Exactly solvable pieces for the SU(4) Heisenberg model on the square-hexagon-dodecagon lattice with the diameters of its hexagons, J = (1, 1, 1, 1)

SU(4) spins, each with four colours, sit on the infinite square-hexagon-dodecagon lattice with the diameters of its hexagons. Its 2D cell has twelve sites (A1 to A12), and A8(0,1) is A8 shifted by (0,1) cells. Each cell's 24 bonds form four symmetry classes:
class 1, J₁ = 1: A1–A12, A2–A7, A3–A11, A4–A5, A6–A10, A8–A9 (making dimers)
class 2, J₂ = 1: A1–A8(0,1), A2–A4, A3–A6(1,0), A5–A7, A9–A12(0,−1), A10–A11(−1,0) (making dimers)
class 3, J₃ = 1: A1–A2, A3–A7, A4–A10, A5–A9, A6–A8, A11–A12 (making dimers)
class 4, J₄ = 1: A1–A3, A2–A11, A4–A8, A5–A6, A7–A12, A9–A10 (diameters, making dimers)
H = Σ J Pᵢⱼ counts each bond once, and Pᵢⱼ swaps two sites' colours. Bound the ground-state energy per site, e.

Decimal bounds are rounded outwards (lower ones down, upper ones up). Gaps and percentages come from the printed numbers.

Let pₖ be the mean of ⟨P⟩ over class k. The classes have 1/2, 1/2, 1/2 and 1/2 bonds per site, so e = (1/2)p₁ + (1/2)p₂ + (1/2)p₃ + (1/2)p₄. An operator inequality on a small piece, averaged over its symmetry copies, constrains p₁, p₂, p₃ and p₄ in any state. Minimizing e under such constraints gives a lower bound. A piece's sites are numbered as listed. The sum C of all swaps within a set equals Σ (column − row) over the boxes of its Young diagram, which has at most four rows, and subsets' diagrams combine by the Littlewood–Richardson rule. Diagrams are given by row lengths, in the order of the C terms.

Single bonds allow −1 ≤ p₁, p₂, p₃, p₄ ≤ 1, so e ≥ −2, with the optimum p = (−1, −1, −1, −1).

Stars.
(a) On the four-arm star {A1, A2, A3, A12, A8(0,1)}, P₁₂+P₁₃+P₁₄+P₁₅ = C(1…5) − C(2…5) has minimum −3, at [2,1³] [2,1,1] (C = −5, −2), and next −2, for example at [2,2,1] [2,2] (C = −2, 0). Its bonds 1–4 (class 1), 1–5 (class 2), 1–2 (class 3) and 1–3 (class 4) give p₁ + p₂ + p₃ + p₄ ≥ −3, which the last optimum's −4 violates.
By (a), e = (1/2)(p₁ + p₂ + p₃ + p₄) ≥ −3/2, now at p = (0, −1, −1, −1).

Complete multipartite pieces.
(b) On the complete bipartite graph of 3 + 3 sites {A1, A7, A11, A2, A3, A12}, P₁₄+P₁₅+P₁₆+P₂₄+P₂₅+P₂₆+P₃₄+P₃₅+P₃₆ = C(1…6) − C(4…6) − C(1…3) has minimum −5, at [2,2,1,1] [2,1] [2,1] (C = −5, 0, 0), and next −3, for example at [3,1³] [3] [1³] (C = −3, 3, −3). Its bonds 1–6, 2–4, 3–5 (class 1), 1–4, 2–5, 3–6 (class 3) and 1–5, 2–6, 3–4 (class 4) give 3p₁ + 3p₃ + 3p₄ ≥ −5, which the last optimum's −6 violates.
By p₂ ≥ −1 and (b), e = (1/2)p₂ + (1/6)(3p₁ + 3p₃ + 3p₄) ≥ −1/2 − 5/6 = −4/3, now at p = (1/3, −1, −1, −1).

Trial states give upper bounds.
A group of n sites, antisymmetrized in n colours, has P = −1 inside. Between groups of n and m sites with s colours in common, ⟨P⟩ = s/(nm).
Colour {A1, A12} with 1,2, {A2, A7} with 1,2, {A3, A11} with 3,4, {A4, A8} with 3,4, {A5, A9} with 3,4 and {A6, A10} with 1,2, and repeat in every cell. Then p₁ = (4 × (−1) + 2 × 1/2)/6 = −1/2, p₂ = 0, p₃ = (−1 + 4 × 0 + 1/2)/6 = −1/12 and p₄ = (−1 + 4 × 0 + 1/2)/6 = −1/12, so e ≤ −1/3 < −0.3333.
Colour {A1, A2, A7, A12} with 1,2,3,4, {A3, A11, A6(1,0), A10(1,0)} with 1,2,3,4 and {A4, A5, A8, A9} with 1,2,3,4, and repeat in every cell. Then p₁ = −1, p₂ = (2 × (−1) + 4 × 1/4)/6 = −1/6, p₃ = (2 × (−1) + 4 × 1/4)/6 = −1/6 and p₄ = (2 × (−1) + 4 × 1/4)/6 = −1/6, so e ≤ −3/4 = −0.75.
Random colours have e = 1/2, and the second state gains 5/4 on that.

Each row keeps the pieces above it, except in the last column. Gaps run from the exact fractions above to the −3/4 of the second state, relative to that gain.
pieces added | inequalities kept for these pieces (the strongest for each left side) | e ≥ | gap | e ≥ from these and single bonds
single bonds | 8 | −2.0000 | 100% | −2.0000
stars | 11 | −1.5000 | 60% | −1.5000
complete multipartite pieces | 5 | −1.3334 | 47% | −1.3334
Of the inequalities kept in all rows together, 14 aren't printed above, as no bound in the table needs them.

So −1.3334 ≤ e ≤ −0.7500. The second state leaves slack 5/6 in p₂ ≥ −1 and 1 in (b). Multiplied by 1/2 and 1/6, that is 71% and 29% of the gap of 7/12. With e ≤ −3/4, the inequalities above force p₂ ≤ 0.167.

With unweighted pieces alone, the bound depends on the number of colours as follows:
colours | inequalities that decide | e ≥
2 | p₁ + p₂ + p₃ + p₄ ≥ −1 (four-arm star) | −1/2
3 | p₁ + p₂ + p₃ + p₄ ≥ −2 (four-arm star) | −1
4 | p₂ ≥ −1 (bond); 3p₁ + 3p₃ + 3p₄ ≥ −5 (complete bipartite graph of 3 + 3 sites) | −4/3
5 | p₂ ≥ −1 (bond); 3p₁ + 3p₃ + 3p₄ ≥ −6 (complete bipartite graph of 3 + 3 sites) | −3/2
6 or 8 | p₁ ≥ −1 (bond); p₂ ≥ −1 (bond); p₃ ≥ −1 (bond); p₄ ≥ −1 (bond) | −2